Cutting planes from counting electrons and coupling spins: the valence electrons of MgC⁻ at 2.75 Å

MgC⁻, with its nuclei 2.75 Å apart along z. We keep 7 electrons in 8 localized ROHF/cc-pVDZ orbitals of the doublet, and freeze the other 12. Filled in the mean field: 1 = s(C), 2 = πx(Mg–C), 3 = s(Mg). Half filled: 4 = py(C). Empty: 5 = pz(C), 6 = py(Mg), 7 = πx*(Mg–C), 8 = pz(Mg).

H = Σ h_pq E_pq + ½ Σ (pq|rs)(E_pq E_rs − δ_qr E_ps), where E_pq = a_p†a_q + b_p†b_q, and a and b annihilate up and down electrons. Our bounds are for this finite model, defined by these rounded integrals, with h_pq = h_qp, (pq|rs) = (qp|rs) = (rs|pq) and all others zero. Repulsion integrals under 8 were replaced by their mean field. All energies are in millihartree.
h11 = −2624, h22 = −2063, h33 = −1203, h44 = −2195, h55 = −2330, h66 = −1094, h77 = −1197, h88 = −1221, h13 = −87, h15 = 85, h18 = 206, h27 = 372, h35 = 186, h38 = −217, h46 = 203, h58 = 22
(11|11) = 549, (11|22) = 466, (11|33) = 169, (11|44) = 509, (11|55) = 560, (11|66) = 183, (11|77) = 219, (11|88) = 226, (22|22) = 432, (22|33) = 171, (22|44) = 422, (22|55) = 459, (22|66) = 180, (22|77) = 217, (22|88) = 218, (33|33) = 269, (33|44) = 167, (33|55) = 173, (33|66) = 246, (33|77) = 239, (33|88) = 248, (44|44) = 509, (44|55) = 502, (44|66) = 184, (44|77) = 209, (44|88) = 219, (55|55) = 619, (55|66) = 185, (55|77) = 221, (55|88) = 230, (66|66) = 251, (66|77) = 220, (66|88) = 229, (77|77) = 245, (77|88) = 229, (88|88) = 259
(12|12) = 91, (14|14) = 103, (15|15) = 115, (17|17) = 15, (18|18) = 18, (24|24) = 22, (25|25) = 24, (27|27) = 48, (28|28) = 9, (35|35) = 10, (36|36) = 53, (37|37) = 48, (38|38) = 48, (45|45) = 27, (46|46) = 17, (67|67) = 13, (68|68) = 16, (78|78) = 15
(11|13) = 11, (11|15) = −9, (11|18) = −69, (11|27) = −118, (11|35) = −50, (11|38) = 45, (11|46) = −69, (11|58) = 13, (22|13) = 10, (22|15) = −11, (22|18) = −51, (22|27) = −100, (22|35) = −37, (22|38) = 42, (22|46) = −50, (22|58) = 10, (33|15) = −23, (33|18) = 10, (33|27) = 20, (33|35) = 13, (33|46) = 11, (44|13) = 10, (44|15) = −9, (44|18) = −61, (44|27) = −101, (44|35) = −43, (44|38) = 43, (44|46) = −68, (44|58) = 12, (55|13) = 11, (55|15) = −9, (55|18) = −72, (55|27) = −116, (55|35) = −56, (55|38) = 45, (55|46) = −68, (55|58) = 17, (66|15) = −20, (66|27) = 10, (66|35) = 10, (66|38) = 10, (66|46) = 9, (77|15) = −18, (77|38) = 13, (88|15) = −34, (88|38) = 17
(12|17) = −36, (12|28) = −9, (12|37) = 8, (12|78) = 15, (13|15) = −16, (13|38) = 8, (14|16) = −21, (14|36) = 9, (14|48) = −13, (14|68) = 13, (15|38) = −9, (15|58) = −19, (18|27) = 26, (18|35) = 9, (18|46) = 16, (23|37) = 15, (24|47) = −8, (25|57) = −10, (27|35) = 17, (27|46) = 24, (34|36) = 8, (35|38) = −8, (35|46) = 10, (36|56) = 9, (36|68) = 9, (37|57) = 8

How far can a lower bound on the energy E of the lowest doublet be raised by linear inequalities that can be derived by hand, with no new matrix conditions? The variational 2-RDM (two-electron reduced density matrix) lower bound, or bootstrap, is a semidefinite program. Its unknowns are the one- and two-body moments (expectation values), and it minimizes ⟨H⟩ under conditions that the true state meets. The moments that it finds, the minimizer, need not be those of any state. They can be taken real, and averaged over spin rotations and the changes of orbitals' signs that leave H unchanged. For an open shell, averaging over rotations makes the program smaller but the bound weaker. We start with the sum rules ⟨N⟩ = 7, ⟨E_pq N⟩ = 7⟨E_pq⟩ and ⟨S²⟩ = ¾, and with ⟨O†O⟩ ≥ 0 for every O that removes two electrons (the P condition), adds two (Q) or moves one (G). At each step we try several further conditions, and keep the cheapest that gains at least two thirds as much as the best.

For orbital 1, say, α1 = a1†a1, β1 = b1†b1, α1′ = 1 − α1, n1 = E11, m1 = 2 − n1, q1 = n1 − 1, S1 is its spin, and z1, s1 and d1 project on zero, single and double occupation. A configuration lists the number of electrons in each orbital. The upper bound comes from a trial state, here the lowest doublet eigenvector, at −7689.126. Its main configurations, with their weights rounded down, are 21220000 31.0%, 21111100 25.6%, 21210100 20.2%, 21202000 3.5%, 21110101 3.5%, 21121000 3.4%. Numbers are computed in floating point unless they are called proved. Proved bounds are rounded outwards. Unproved energies and gains can be off by 1 in their last digit, as we round them so that they add up. Working uses the printed numbers, an expectation value given without working uses the unrounded moments, and a 0 may be a small number rounded.

Step 1. P, Q and G give −7759.970, which leaves a gap of 70.844. We show a few of the moments, rounded, in units of 10⁻³. We mostly pick ones that differ a lot from the trial state's, or that a test below depends on.
moment | meaning | trial state | minimizer
d7 | πx*(Mg–C) doubly occupied | 8 | 50
q4 | excess electrons in py(C) | 315 | −5
z3 | s(Mg) empty | 32 | 108
S2·S3 | spin correlation of πx(Mg–C) and s(Mg) | −121 | −178
S4·S7 | spin correlation of py(C) and πx*(Mg–C) | 4 | −170
E72 | an electron from πx(Mg–C) to πx*(Mg–C) | −86 | 105
E85 | an electron from pz(C) to pz(Mg) | −184 | −253
Against the trial state, the minimizer changes the terms of H that move no electrons by −12.31. Among the others, it saves most on moving an electron from πx(Mg–C) to πx*(Mg–C) (−30.77), then an electron from pz(C) to pz(Mg) (−13.26), then a pair from s(Mg) to py(Mg) (−11.58).

To find the numbered tests, we scan thousands of simple inequalities at the minimizer, and pick a few that it breaks, favouring short ones with a large estimated gain.

(1) W = 3 S2·S3 + 2 S3·S4 vanishes unless s(Mg) has an unpaired electron. If only orbital 2 has one too, W ≥ −9/4, and if only 4 has, W ≥ −3/2. If both have, W is 5/4 in the quartet and −5/4 ± ½√7 in the doublets. So, rounding down, W ≥ −(21/8) s3.
⟨(21/8) s3 + 3 S2·S3 + 2 S3·S4⟩ = (21/8)(190) + 3(−178) + 2(−141) ≈ −317, which is impossible. The trial state gives 366. Mixing in 317/683 ≈ 46% of the trial state would repair it, so alone it can close at most that much of the gap.

(2) The spin of py(C) can couple to πx*(Mg–C) only while that holds one electron, and S4·S7 is −¾ in a singlet and ¼ in a triplet. So S4·S7 ≥ −¾ s7.
⟨¾ s7 + S4·S7⟩ = ¾(152) + (−170) = −56, which is impossible. The trial state gives 25.4. So alone it can close at most 56/81.4 ≈ 69% of the gap.

(3) The spin of s(Mg) can't pair fully with πx(Mg–C), py(C) and pz(C) at once. They have spin j ≤ 3/2, and its product with a spin ½ is at least −(j + 1)/2. So S3·(S2 + S4 + S5) ≥ −(5/4) s3.
⟨(5/4) s3 + S2·S3 + S3·S4 + S3·S5⟩ = (5/4)(190) + (−178) + (−141) + (−91) = −172.5, which is impossible. The trial state gives 56. So alone it can close at most 172.5/228.5 ≈ 75% of the gap.

A triangle inequality says that the probabilities of an occupation pattern on three spin orbitals and of its opposite have a nonnegative sum.
A condition's cost is its number of Lagrange multipliers: one for an equation or inequality, and r(r + 1)/2 for each spin block with r rows, which makes 6304 for P, Q and G. Its gain is the rise in the bound when we add it and solve again.
condition | cost | gain
(1) alone | 1 | 1.444
(2) alone | 1 | 0.757
(3) alone | 1 | 3.108
(1), (2) and (3) | 3 | 3.940
(2) for every choice of orbitals | 56 | 0.946
(1) for every choice of orbitals | 336 | 5.359
all triangle inequalities | 1120 | 1.425
We keep (1), (2) and (3), and the gap falls to 66.904.

Step 2.
moment | meaning | trial state | minimizer
n6 | electrons in py(Mg) | 571 | 287
q4 | excess electrons in py(C) | 315 | −19
S4·S7 | spin correlation of py(C) and πx*(Mg–C) | 4 | −139
S5·S7 | spin correlation of pz(C) and πx*(Mg–C) | −1 | −148
E72 | an electron from πx(Mg–C) to πx*(Mg–C) | −86 | 127

(4) W = 3 S4·S7 + 2 S5·S7 vanishes unless πx*(Mg–C) has an unpaired electron. If only orbital 4 has one too, W ≥ −9/4, and if only 5 has, W ≥ −3/2. If both have, W is 5/4 in the quartet and −5/4 ± ½√7 in the doublets. So, rounding down, W ≥ −(21/8) s7.
⟨(21/8) s7 + 3 S4·S7 + 2 S5·S7⟩ = (21/8)(186) + 3(−139) + 2(−148) ≈ −225, which is impossible. The trial state gives 85. So alone it can close at most 225/310 ≈ 73% of the gap.

(5) While πx*(Mg–C) holds one electron, the other orbitals have spin 0 or 1, to make ½ in all. Then S7·S = ½(S² + S7² − (S − S7)²) is ¾ or −¼. So S7·S ≥ −¼ s7.
⟨S7·S⟩ = ⟨¾ s7 + S1·S7 + S2·S7 + S3·S7 + S4·S7 + S5·S7 + S6·S7 + S7·S8⟩ = ¾(186) + (−1) + (−118) + 27 + (−139) + (−148) + 33 + 0 = −206.5
⟨¼ s7 + S7·S⟩ = ¼(186) + (−206.5) = −160, which is impossible. The trial state gives 24.2.

(6) Let T = S6 + S7, the spin of py(Mg) and πx*(Mg–C), and R = S − T. They must couple to spin ½, so T·S = ½(S² + T² − R²) is 0 if T² = 0, and otherwise has these ranges: T² = ¾, −¼ to ¾; T² = 2, −½ to 1. So T² + 3 T·S ≥ 0.
⟨T²⟩ = ⟨¾ s6 + ¾ s7 + 2 S6·S7⟩ = ¾(203) + ¾(186) + 2(33) ≈ 358
⟨T·R⟩ = ⟨S1·S6 + S2·S6 + S3·S6 + S4·S6 + S5·S6 + S6·S8 + S1·S7 + S2·S7 + S3·S7 + S4·S7 + S5·S7 + S7·S8⟩ = −8 + (−165) + 34 + (−149) + (−99) + 4 + (−1) + (−118) + 27 + (−139) + (−148) + 0 = −762
With T·S = T² + T·R, ⟨T² + 3 T·S⟩ = ⟨4 T² + 3 T·R⟩ = 4(358) + 3(−762) = −854, which is impossible. The trial state gives 101.

condition | cost | gain
(4) alone | 1 | 1.714
(5) alone | 1 | 2.970
(6) alone | 1 | 4.605
(5) for every choice of orbitals | 8 | 6.025
(6) for every choice of orbitals | 28 | 5.203
(4) for every choice of orbitals | 336 | 3.353
all triangle inequalities | 1120 | 0.216
We keep (6) alone, and the gap falls to 62.299.

Step 3.
moment | meaning | trial state | minimizer
q4 | excess electrons in py(C) | 315 | −38
z1 | s(C) empty | 9 | 43
m1n8 | holes in s(C) times electrons in pz(Mg) | 26 | 116
S4·S7 | spin correlation of py(C) and πx*(Mg–C) | 4 | −142
E72 | an electron from πx(Mg–C) to πx*(Mg–C) | −86 | 111

(7) The spin of py(C) can couple to s(C) only while that holds one electron. So S1·S4 ≤ ¼ s1.
⟨¼ s1 − S1·S4⟩ = ¼(13) − 12 = −8.75, which is impossible. The trial state gives 5.1. So alone it can close at most 8.75/13.85 ≈ 63% of the gap.

(8) X = β5 + β8 − α1′ takes integer values, so X(X − 1) ≥ 0.
⟨½X(X − 1)⟩ = ⟨α1′ − α1′β5 − α1′β8 + β5β8⟩ = 49 − 37 − 26 + 6 = −8, which is impossible. The trial state gives 7.8. So alone it can close at most 8/15.8 ≈ 51% of the gap.

(9) W = S1·S3 − 3 S1·S4 vanishes unless s(C) has an unpaired electron. If only orbital 3 has one too, W ≥ −¾, and if only 4 has, W ≥ −¾. If both have, W is −½ in the quartet and ½ ± ½√13 in the doublets. So, rounding down, W ≥ −(11/8) s1.
⟨(11/8) s1 + S1·S3 − 3 S1·S4⟩ = (11/8)(13) + (−10) − 3(12) ≈ −28.1, which is impossible. The trial state gives 24.4. So alone it can close at most 28.1/52.5 ≈ 54% of the gap.

condition | cost | gain
(7) alone | 1 | 0.383
(8) alone | 1 | 0.146
(9) alone | 1 | 0.325
(5) for every choice of orbitals | 8 | 1.420
(7) for every choice of orbitals | 56 | 0.677
(8) for every choice of orbitals | 168 | 0.154
(9) for every choice of orbitals | 336 | 0.676
(4) for every choice of orbitals | 336 | 0.476
We keep (5) for every choice of orbitals, and the gap falls to 60.879.

Step 4.
moment | meaning | trial state | minimizer
q4 | excess electrons in py(C) | 315 | −42
z1 | s(C) empty | 9 | 42
m1n8 | holes in s(C) times electrons in pz(Mg) | 26 | 119
S4·S7 | spin correlation of py(C) and πx*(Mg–C) | 4 | −119
E72 | an electron from πx(Mg–C) to πx*(Mg–C) | −86 | 111
Against the trial state, the minimizer changes the terms of H that move no electrons by +13.49. Among the others, it saves most on moving an electron from πx(Mg–C) to πx*(Mg–C) (−34.57), then an electron from pz(C) to pz(Mg) (−17.04).

(10) The spin of πx*(Mg–C) can't pair fully with πx(Mg–C), py(C) and pz(C) at once. They have spin j ≤ 3/2. So S7·(S2 + S4 + S5) ≥ −(5/4) s7.
⟨(5/4) s7 + S2·S7 + S4·S7 + S5·S7⟩ = (5/4)(192) + (−68) + (−119) + (−89) = −36, which is impossible. The trial state gives 39. So alone it can close at most 36/75 ≈ 48% of the gap.

(11) X = α5 + α8 − α1′ takes integer values, so X(X − 1) ≥ 0.
⟨½X(X − 1)⟩ = ⟨α1′ − α1′α5 − α1′α8 + α5α8⟩ = 48 − 30 − 34 + 6 = −10, which is impossible. The trial state gives 3.4. So alone it can close at most 10/13.4 ≈ 75% of the gap.

(12) The spin of pz(C) can couple to s(C) only while that holds one electron. So S1·S5 ≤ ¼ s1.
⟨¼ s1 − S1·S5⟩ = ¼(13) − 9 = −5.75, which is impossible. The trial state gives 4.2. So alone it can close at most 5.75/9.95 ≈ 58% of the gap.

condition | cost | gain
(10) alone | 1 | 0.947
(11) alone | 1 | 0.196
(12) alone | 1 | 0.206
(10), (11) and (12) | 3 | 1.614
(11) for every choice of orbitals | 56 | 0.196
(12) for every choice of orbitals | 56 | 0.598
(7) for every choice of orbitals | 56 | 0.598
(9) for every choice of orbitals | 336 | 0.646
all triangle inequalities | 1120 | 0.229
We keep (10), (11) and (12), and the gap falls to 59.265.

One more scan finds no promising inequality that differs much from the earlier tests, so we stop.

Erdahl's T1 condition is ⟨O†O + OO†⟩ ≥ 0 for any sum O of products of three annihilators. The three-body terms cancel. T2 is like T1, but for products of a creator followed by two annihilators. T2′ extends T2 by letting each of its two squares add its own single annihilators, on any of the same orbitals, to O.
These four additions cost 15, and close 16% of the gap. Leaving out each addition in turn would lose 0.041, 0.000, 1.512 and 1.614. So (6) could now be dropped. For comparison, P, Q and G would leave 56.647 with all of T1 at a cost of 15792, or 24.274 with all of T2′ at a cost of 164856. On top of all of T2′, our inequalities would still gain 1.888, so it doesn't imply them all.

For the member of the multiplet with Sz = S, which S₊ annihilates, instead of the average over rotations, P, Q and G alone would cost 18200 and leave an energy gap of 51.932.

For the conditions that we kept, the Lagrange multipliers write H as a constant plus terms with nonnegative expectation values (a sum-of-squares certificate, too long to print). Rounding them and the trial state, checking in exact arithmetic and rounding the result outwards proves −7748.391 ≤ E ≤ −7689.125.
Evaluating the certificate in the trial state shows where the remaining gap is, rounded so as to add up: 10.945 in P, 6.437 in Q, 38.587 in G, 0.432 in (1), (2) and (3), 0.697 in (5) for every choice of orbitals and 2.167 in (10), (11) and (12). The other condition has under 0.001.